Lehmann's and Ritz's bounds from two functions for a well between two plateaus

A particle on the line has H = −d²/dx² + V with V = −9 tanh³x + 36 tanh²x (ħ²/2m = 1). E₀ < E₁ < … are its levels. Enclose E₀ and E₁ with 2 × 2 matrices.

Bounds, including those on roots, are rounded outwards (lower ones down, upper ones up). Percentage gaps come from the rounded numbers as printed.

Put t = tanh x ∈ (−1, 1), so that t′ = 1 − t² and V = 36t² − 9t³, which tends to 45 on the left and 27 on the right.

Let E₂ mean the edge of the continuum if there is no third level. The Rosen–Morse potential V₀ = 30t² − 10t/3 has levels eₙ = 30 − (5 − n)² − (25/9)/(5 − n)² while 5 − n > √15/3, and a continuum from 80/3. Since
  V − V₀ + 3/8 = −9t³ + 6t² + 10t/3 + 3/8 = (t + 1/5)²(8542/915 − 9t) + (242/915)(t − 17/220)² ≥ 0
min–max gives E₂ ≥ 1676/81 − 3/8 = 13165/648 > 20.

Put K = H − 20, and take χ₁ = φ = e^(x/2) (sech x)^(9/2) and χ₂ = tφ. Then Kχ₁ = (−9t³ + 45t²/4 + 9t/2 − 63/4)φ and Kχ₂ = (−9t⁴ + t³/4 + 11t²/2 − 19t/4 − 1)φ. Averaging over the normalized φ², (n + 9)⟨tⁿ⁺¹⟩ = n⟨tⁿ⁻¹⟩ + ⟨tⁿ⟩, so ⟨t⟩ = 1/9, ⟨t²⟩ = 1/9, ⟨t³⟩ = 1/33, ⟨t⁴⟩ = 1/33, ⟨t⁵⟩ = 5/429, ⟨t⁶⟩ = 5/429, ⟨t⁷⟩ = 7/1287 and ⟨t⁸⟩ = 7/1287. Then
  A₁₁ = (χ₁, Kχ₁) = ⟨−9t³ + 45t²/4 + 9t/2 − 63/4⟩ = −3/11 + 5/4 + 1/2 − 63/4 = −157/11
  A₁₂ = (χ₁, Kχ₂) = ⟨−9t⁴ + t³/4 + 11t²/2 − 19t/4 − 1⟩ = −3/11 + 1/132 + 11/18 − 19/36 − 1 = −13/11
  A₂₂ = (χ₂, Kχ₂) = ⟨−9t⁵ + t⁴/4 + 11t³/2 − 19t²/4 − t⟩ = −15/143 + 1/132 + 1/6 − 19/36 − 1/9 = −733/1287
  B₁₁ = (Kχ₁, Kχ₁) = ⟨81t⁶ − 405t⁵/2 + 729t⁴/16 + 1539t³/4 − 2673t²/8 − 567t/4 + 3969/16⟩ = 135/143 − 675/286 + 243/176 + 513/44 − 297/8 − 63/4 + 3969/16 = 29574/143
  B₁₂ = (Kχ₁, Kχ₂) = ⟨81t⁷ − 207t⁶/2 − 1395t⁵/16 + 495t⁴/2 − 189t³/8 − 477t²/4 + 1125t/16 + 63/4⟩ = 63/143 − 345/286 − 2325/2288 + 15/2 − 63/88 − 53/4 + 125/16 + 63/4 = 2190/143
  B₂₂ = (Kχ₂, Kχ₂) = ⟨81t⁸ − 9t⁷/2 − 1583t⁶/16 + 353t⁵/4 + 367t⁴/8 − 211t³/4 + 185t²/16 + 19t/2 + 1⟩ = 63/143 − 7/286 − 7915/6864 + 1765/1716 + 367/264 − 211/132 + 185/144 + 19/18 + 1 = 4406/1287
and the overlaps are S = [[1, 1/9], [1/9, 1/9]]. A is negative definite, with determinant 95308/14157.

Write E = 20 − s. Ritz's det(A + sS) = 0 is 3146s² − 60291s + 214443 = 0, with roots of at least 14.445 and 4.718. Lehmann's det(B + sA) = 0 is 309751s² − 6002102s + 21784536 = 0, with roots of at most 14.541 and 4.837. The latter is Ritz's method for 1/K on the vectors Kχ, and gives lower bounds on E₀ and E₁, since K has no third negative level.

So 5.459 ≤ E₀ ≤ 5.555 and 15.163 ≤ E₁ ≤ 15.282, gaps of 0.98% and 1.2% of the numerical spacing. The uncertified numerical values are 5.4816 and 15.2516.